The vorticity at which a superconducting disc nucleates in a non-uniform field

The linearized Ginzburg–Landau operator H = (−i∇ − A)² + 4r² acts on the continuum disc r < 1, with ∂ψ/∂r = −2ψ at r = 1. The field is B = 6 − 8r², so A_φ = 3r − 2r³. Which angular factor e^(imφ) has the lowest level E, and what is E?

Bounds are rounded outwards (lower ones down, upper ones up). Gaps come from the printed numbers.

The enclosed flux is Φ = 3r² − 2r⁴ quanta, and sector m has the potential (m − Φ)²/r² + 4r². Since 0 ≤ Φ ≤ 1.125, any m < 0 or m > 2 has a higher potential everywhere than the nearer of those two, and can't be lowest. Put x = r² and write the radial function as r^|m| f(x). For f > 0 obeying the boundary conditions, a sector's lowest level lies within the range of Hf/f (Barta). When its numerator and denominator are expanded in x^j(1 − x)^(n − j), with n the larger degree, Hf/f is a weighted mean of the ratios of their coefficients. Numerical solutions suggest separating the sectors at 6.4.

m = 0: Hf = −4x f″ − 4f′ + (13x − 12x² + 4x³)f, with f′(1) = −f(1).
  f = 8 − 8x + 4x² − x³, f′ = −8 + 8x − 3x²,
  Hf/f = (32 + 40x − 164x² + 180x³ − 93x⁴ + 28x⁵ − 4x⁶)/(8 − 8x + 4x² − x³).
The ratios are 32/8 ≈ 4.00, 232/40 ≈ 5.80, 516/84 ≈ 6.14, 564/95 ≈ 5.94, 343/61 ≈ 5.62, 118/21 ≈ 5.62, 19/3 ≈ 6.33, all below 6.4.

m = 1: Hf = −4x f″ − 8f′ − (6 − 17x + 12x² − 4x³)f, with f′(1) = −(3/2)f(1).
  f = 9 − 14x + 11x² − 5x³ + x⁴, f′ = −14 + 22x − 15x² + 4x³,
  Hf/f = (58 − 27x − 172x² + 341x³ − 279x⁴ + 121x⁵ − 32x⁶ + 4x⁷)/(9 − 14x + 11x² − 5x³ + x⁴).
The ratios are 58/9 ≈ 6.44, 379/49 ≈ 7.73, 884/116 ≈ 7.62, 1106/155 ≈ 7.14, 855/126 ≈ 6.79, 423/62 ≈ 6.82, 121/17 ≈ 7.12, 14/2 ≈ 7.00, all above 6.4.

m = 2: Hf = −4x f″ − 12f′ − (12 − 21x + 12x² − 4x³)f, with f′(1) = −2f(1).
  f = 7 − 12x + 8x² − 2x³, f′ = −12 + 16x − 6x²,
  Hf/f = (60 + 35x − 312x² + 364x³ − 186x⁴ + 56x⁵ − 8x⁶)/(7 − 12x + 8x² − 2x³).
The ratios are 60/7 ≈ 8.57, 395/30 ≈ 13.17, 763/53 ≈ 14.40, 666/50 ≈ 13.32, 284/27 ≈ 10.52, 63/8 ≈ 7.88, 9/1 ≈ 9.00, all above 6.4.

So the ground state has m = 0. Polynomials fitted to flatten Hf/f about the numerical energies, checked exactly, for it and for m = 1, which lies about 1.81 higher:
degree | E ≥ | E ≤ | m = 1 level ≥ | ≤ | E's gap/splitting | seconds
3 | 4.6 | 5.7 | 5.9 | 7.9 | 0.61 | 0.01
4 | 5.20 | 5.41 | 6.92 | 7.31 | 0.12 | 0.02
6 | 5.3242 | 5.3295 | 7.1304 | 7.1401 | 0.0029 | 0.02
8 | 5.326978 | 5.327061 | 7.13520 | 7.13536 | 4.6e-5 | 0.03
11 | 5.327020276 | 5.327020366 | 7.13528172 | 7.13528189 | 5.0e-8 | 0.05

The candidate sectors' lowest levels are about 5.327 (m = 0), 7.135 (m = 1) and 11.435 (m = 2).

The lowest sector as B is scaled:
factor | m | lower | upper
0.3 | 0 | 4.1207 | 4.1208
0.55 | 0 | 4.4049 | 4.4050
0.85 | 0 | 4.9621 | 4.9622
1 | 0 | 5.3270 | 5.3271
1.1 | 0 | 5.6014 | 5.6015